The first gap of the optical superlattice cos 2x − 0.5 cos 4x − 0.8 cos 6x + cos 8x

An atom on the infinite line has H = −d²/dx² + V with V = cos 2x − 0.5 cos 4x − 0.8 cos 6x + cos 8x, of period π, in recoil units. Bound the gap between bands 1 and 2.

Bounds are rounded outwards (lower ones down, upper ones up). Percentages, and bounds on the gap for this V, come from the printed numbers.

V is even, so by Floquet theory gap n lies between the levels aₙ and bₙ that grow out of cos nx and sin nx. Here they are a₁ and b₁, of antiperiod π. Subdividing the period proves V ≥ v = −2.28, against −3.3 from the amplitudes alone.

a₁ is the lowest level among cos x, cos 3x, cos 5x, …, where
V cos x = 0.5 cos x + 0.25 cos 3x − 0.65 cos 5x + 0.1 cos 7x + 0.5 cos 9x
V cos 3x = 0.25 cos x − 0.4 cos 3x + cos 5x − 0.25 cos 7x − 0.4 cos 9x + 0.5 cos 11x
V cos 5x = −0.65 cos x + cos 3x + 0.5 cos 7x − 0.25 cos 9x − 0.4 cos 11x + 0.5 cos 13x
Twice the mean of f(H − E)g, for f and g up to cos 5x, is the matrix

  [1.5 − E, 0.25, −0.65]
  [0.25, 8.6 − E, 1]
  [−0.65, 1, 25 − E]

At E = 1.472 its pivots in Gaussian elimination (exact in sign) are 0.0280, 4.90 and −1.02. As one is negative, min–max gives a₁ < 1.472. On the omitted waves H − E ≥ q² + v − E, where q ≥ 7 is the wave number. So the Schur complement is at least the matrix minus Σ uuᵀ/(q² + v − E), with u each wave's column of couplings. For the lower bound take E = 1.467:

omitted | u | denominator
cos 7x | (0.1, −0.25, 0.5) | 49 − 2.28 − 1.467 = 45.253
cos 9x | (0.5, −0.4, −0.25) | 81 − 2.28 − 1.467 = 77.253
cos 11x | (0, 0.5, −0.4) | 121 − 2.28 − 1.467 = 117.253
cos 13x | (0, 0, 0.5) | 169 − 2.28 − 1.467 = 165.253

The entries that change are
(1, 1): 0.033 − 0.01/45.253 − 0.25/77.253 ≈ 0.029543
(1, 2): 0.25 + 0.025/45.253 + 0.2/77.253 ≈ 0.253141
(1, 3): −0.65 − 0.05/45.253 + 0.125/77.253 ≈ −0.649487
(2, 2): 7.133 − 0.0625/45.253 − 0.16/77.253 − 0.25/117.253 ≈ 7.127416
(2, 3): 1 + 0.125/45.253 − 0.1/77.253 + 0.2/117.253 ≈ 1.003174
(3, 3): 23.533 − 0.25/45.253 − 0.0625/77.253 − 0.16/117.253 − 0.25/165.253 ≈ 23.523789

The pivots become 0.0295, 4.96 and 0.544. As none is negative, a₁ ≥ 1.467.

b₁ is the lowest level among sin x, sin 3x, sin 5x, …, where
V sin x = −0.5 sin x + 0.75 sin 3x + 0.15 sin 5x − 0.9 sin 7x + 0.5 sin 9x
V sin 3x = 0.75 sin x + 0.4 sin 3x − 0.25 sin 7x − 0.4 sin 9x + 0.5 sin 11x
V sin 5x = 0.15 sin x + 0.5 sin 7x − 0.25 sin 9x − 0.4 sin 11x + 0.5 sin 13x
Up to sin 5x the matrix is

  [0.5 − E, 0.75, 0.15]
  [0.75, 9.4 − E, 0]
  [0.15, 0, 25 − E]

At E = 0.437 its pivots are 0.0630, 0.0344 and −68.4. As one is negative, b₁ < 0.437. For the lower bound take E = 0.415:

omitted | u | denominator
sin 7x | (−0.9, −0.25, 0.5) | 49 − 2.28 − 0.415 = 46.305
sin 9x | (0.5, −0.4, −0.25) | 81 − 2.28 − 0.415 = 78.305
sin 11x | (0, 0.5, −0.4) | 121 − 2.28 − 0.415 = 118.305
sin 13x | (0, 0, 0.5) | 169 − 2.28 − 0.415 = 166.305

The entries that change are
(1, 1): 0.085 − 0.81/46.305 − 0.25/78.305 ≈ 0.064315
(1, 2): 0.75 − 0.225/46.305 + 0.2/78.305 ≈ 0.747695
(1, 3): 0.15 + 0.45/46.305 + 0.125/78.305 ≈ 0.161314
(2, 2): 8.985 − 0.0625/46.305 − 0.16/78.305 − 0.25/118.305 ≈ 8.979494
(2, 3): 0 + 0.125/46.305 − 0.1/78.305 + 0.2/118.305 ≈ 0.003113
(3, 3): 24.585 − 0.25/46.305 − 0.0625/78.305 − 0.16/118.305 − 0.25/166.305 ≈ 24.575947

The pivots become 0.0643, 0.287 and 12.0. As none is negative, b₁ ≥ 0.415.

So 1.03 ≤ a₁ − b₁ ≤ 1.057. With other numbers of waves in each sector:

waves | b₁ | a₁ | uncertainty/gap | time
1 | [0.38, 0.51] | [1.464, 1.501] | 16% | 3 ms
2 | [0.416, 0.438] | [1.465, 1.492] | 4.7% | 2 ms
3 | [0.415, 0.437] | [1.4674, 1.4712] | 2.5% | 3 ms
4 | [0.4166, 0.4205] | [1.4675, 1.4709] | 0.69% | 2 ms
5 | [0.416751, 0.416772] | [1.467603, 1.467616] | 0.0032% | 3 ms
6 | [0.4167523, 0.4167535] | [1.4676037, 1.4676056] | 0.00029% | 3 ms

The gap therefore lies in [1.0508502, 1.0508533].

A band's Wannier function is centred on x = 0 if its two edges have the same parity, and on π/2 otherwise (Kohn, Zak). Certified with up to 24 waves, and rounded outwards:

band | bottom | top | centre
1 | a₀ ≥ −0.16 | b₁ ≤ 0.42 | π/2
2 | a₁ ≥ 1.46 | a₂ ≤ 3.88 | 0
3 | b₂ ≥ 4.15 | a₃ ≤ 8.55 | π/2

Changing one amplitude:

amplitude of cos 8x | a₁ − b₁
−1 | [1.02, 1.03]
0 | [1.03, 1.04]
0.5 | [1.04, 1.05]
1 | [1.05, 1.06]
2 | [1.06, 1.07]
3 | [1.08, 1.09]